Casimir inequalities for a spin-(1, 1, ½) Heisenberg strip with three sites, two squares and one hexagon per cell

Each cell n ∈ ℤ has spins aₙ, bₙ and cₙ of lengths 1, 1 and ½ (ħ = 1), and

H = Σₙ [aₙ·bₙ + aₙ·cₙ + aₙ·aₙ₊₁ + bₙ·cₙ₊₁ + cₙ·aₙ₊₂].

Bound the ground-state energy per cell, e, in exact rationals by adding angular momenta.

Bounds and percentage ranges are rounded outwards (lower ends down, upper ends up). The gap and percentages come from the printed bounds.

Averaged over n, let x = ⟨aₙ·bₙ⟩, y = ⟨aₙ·cₙ⟩, z = ⟨aₙ·aₙ₊₁⟩, u = ⟨bₙ·cₙ₊₁⟩ and v = ⟨cₙ·aₙ₊₂⟩, so that e = x + y + z + u + v. A block here is two groups of spins, with one coupling inside each and one between them. The pairs in a group of total length A add up to [A(A + 1) − Σs(s + 1)]/2, and groups of lengths A ≥ B have a scalar product in [−B(A + 1), AB]. A block's lowest level is a linear inequality on the means, and a linear program combines these.

Single bonds give x ≥ −2, y ≥ −1, z ≥ −2, u ≥ −1 and v ≥ −1, so e ≥ −2 − 1 − 2 − 1 − 1 = −7.

Blocks of three spins:
- a₁·(b₁ + a₂) ≥ −1×(2 + 1), so x + z ≥ −3 (the last optimum had −4).
- c₂·(b₁ + a₂) ≥ −½×(2 + 1), so y + u ≥ −3/2 (was −2).
- c₁·(a₁ + a₃) ≥ −½×(2 + 1), so y + v ≥ −3/2 (was −2).
- c₂·(b₁ + a₄) ≥ −½×(2 + 1), so u + v ≥ −3/2 (was −2).
Then e = (x + z) + (1/2)(y + u) + (1/2)(y + v) + (1/2)(u + v) ≥ −3 − 3/4 − 3/4 − 3/4 = −21/4 = −5.25. An optimal point is x = −3/2, y = −3/4, z = −3/2, u = −3/4, v = −3/4.

Blocks of up to four spins:
- a₁·(b₁ + c₁ + a₂) ≥ −1×(5/2 + 1), so x + y + z ≥ −7/2 (was −15/4).
- a₂·(a₁ + b₂ + a₃) ≥ −1×(3 + 1), so x + 2z ≥ −4 (was −9/2).
- a₃·(c₁ + a₂ + b₃) ≥ −1×(5/2 + 1), so x + z + v ≥ −7/2 (was −15/4).
- b₁·(a₁ + c₂) ≥ −1×(3/2 + 1), so x + u ≥ −5/2.
- c₂·(b₁ + a₂ + a₄) ≥ −½×(3 + 1), so y + u + v ≥ −2 (was −9/4).
Then e = (1/4)(x + y + z) + (1/4)(x + 2z) + (1/4)(x + z + v) + (1/4)(x + u) + (3/4)(y + u + v) ≥ −7/8 − 1 − 7/8 − 5/8 − 3/2 = −39/8 = −4.875. An optimal point is x = −7/4, y = −5/8, z = −9/8, u = −3/4, v = −5/8.

Blocks of five spins:
- a₂·(a₁ + b₂ + c₂ + a₃) ≥ −1×(7/2 + 1), so x + y + 2z ≥ −9/2 (was −37/8).
- a₃·(c₁ + a₂ + b₃ + c₃) ≥ −1×(3 + 1), so x + y + z + v ≥ −4 (was −33/8).
- a₃·(c₁ + a₂ + b₃ + a₄) ≥ −1×(7/2 + 1), so x + 2z + v ≥ −9/2 (was −37/8).
Then e = (1/5)(x + y + 2z) + (1/5)(x + y + z + v) + (1/5)(x + 2z + v) + (2/5)(x + u) + (3/5)(y + u + v) ≥ −9/10 − 4/5 − 9/10 − 1 − 6/5 = −24/5 = −4.8. An optimal point is x = −17/10, y = −3/5, z = −11/10, u = −4/5, v = −3/5.

Blocks of six spins:
- a₃·(c₁ + a₂ + b₃ + c₃ + a₄) ≥ −1×(4 + 1), so x + y + 2z + v ≥ −5 (was −51/10).
Then e = (1/2)(x + y + 2z + v) + (1/2)(x + u) + (1/2)(y + u + v) ≥ −5/2 − 5/4 − 1 = −19/4 = −4.75. An optimal point is x = −7/4, y = −3/4, z = −1, u = −3/4, v = −1/2.

All two-group blocks of up to six among nine consecutive spins (ordered a₁, b₁, c₁, a₂, …), with 24 unknowns, stay at −19/4.

From above, take products of blocks in which two groups at full length are coupled to their least total spin. The projection theorem gives the moments, and a bond between blocks has their product. Periods of 1, 2 and 3 cells were searched.
- Single spins, repeated every two cells: point a₁, b₂, c₂ up and b₁, c₁, a₂ down. Then x = −1, y = −1/2, z = −1, u = −1/2 and v = −1/2, so e ≤ −7/2 = −3.5.
- Pairs: nothing lower was found.
- Up to five spins: nothing lower was found.

Numerically, weighted clusters of 9 spins certify e ≥ −4.500 (0.2 s for the best cluster tried), and a matrix-product state of bond dimension 32 certifies e ≤ −4.274 (2 s). The gap between the rational bounds −19/4 and −7/2 is 1.25, about 29% of |e| ≈ 4.274. By the numerical bounds, the rational lower bound's own error is 20 to 39% of that gap.

The matrix-product state has x = −1.345, y = −0.575, z = −1.098, u = −0.724 and v = −0.534 (uncertified). Its excess over −19/4, which includes its own error, is the sum of each inequality's slack times its multiplier:

inequality | slack | multiplier | product
x + y + 2z + v ≥ −5 | 0.350 | 1/2 | 0.175
x + u ≥ −5/2 | 0.431 | 1/2 | 0.216
y + u + v ≥ −2 | 0.167 | 1/2 | 0.084

These products, from the rounded means, add up to 0.475.

With coupling J on the v bonds, e = x + y + z + u + Jv. The inequalities above give:

J | optimal x, y, z, u, v | e ≥
0 to 1 | −7/4, −3/4, −1, −3/4, −1/2 | −17/4 − (1/2)J
1 to 2 | −7/4, −1/2, −1, −3/4, −3/4 | −4 − (3/4)J
2 to 4 | −3/2, −1/2, −1, −1/2, −1 | −7/2 − J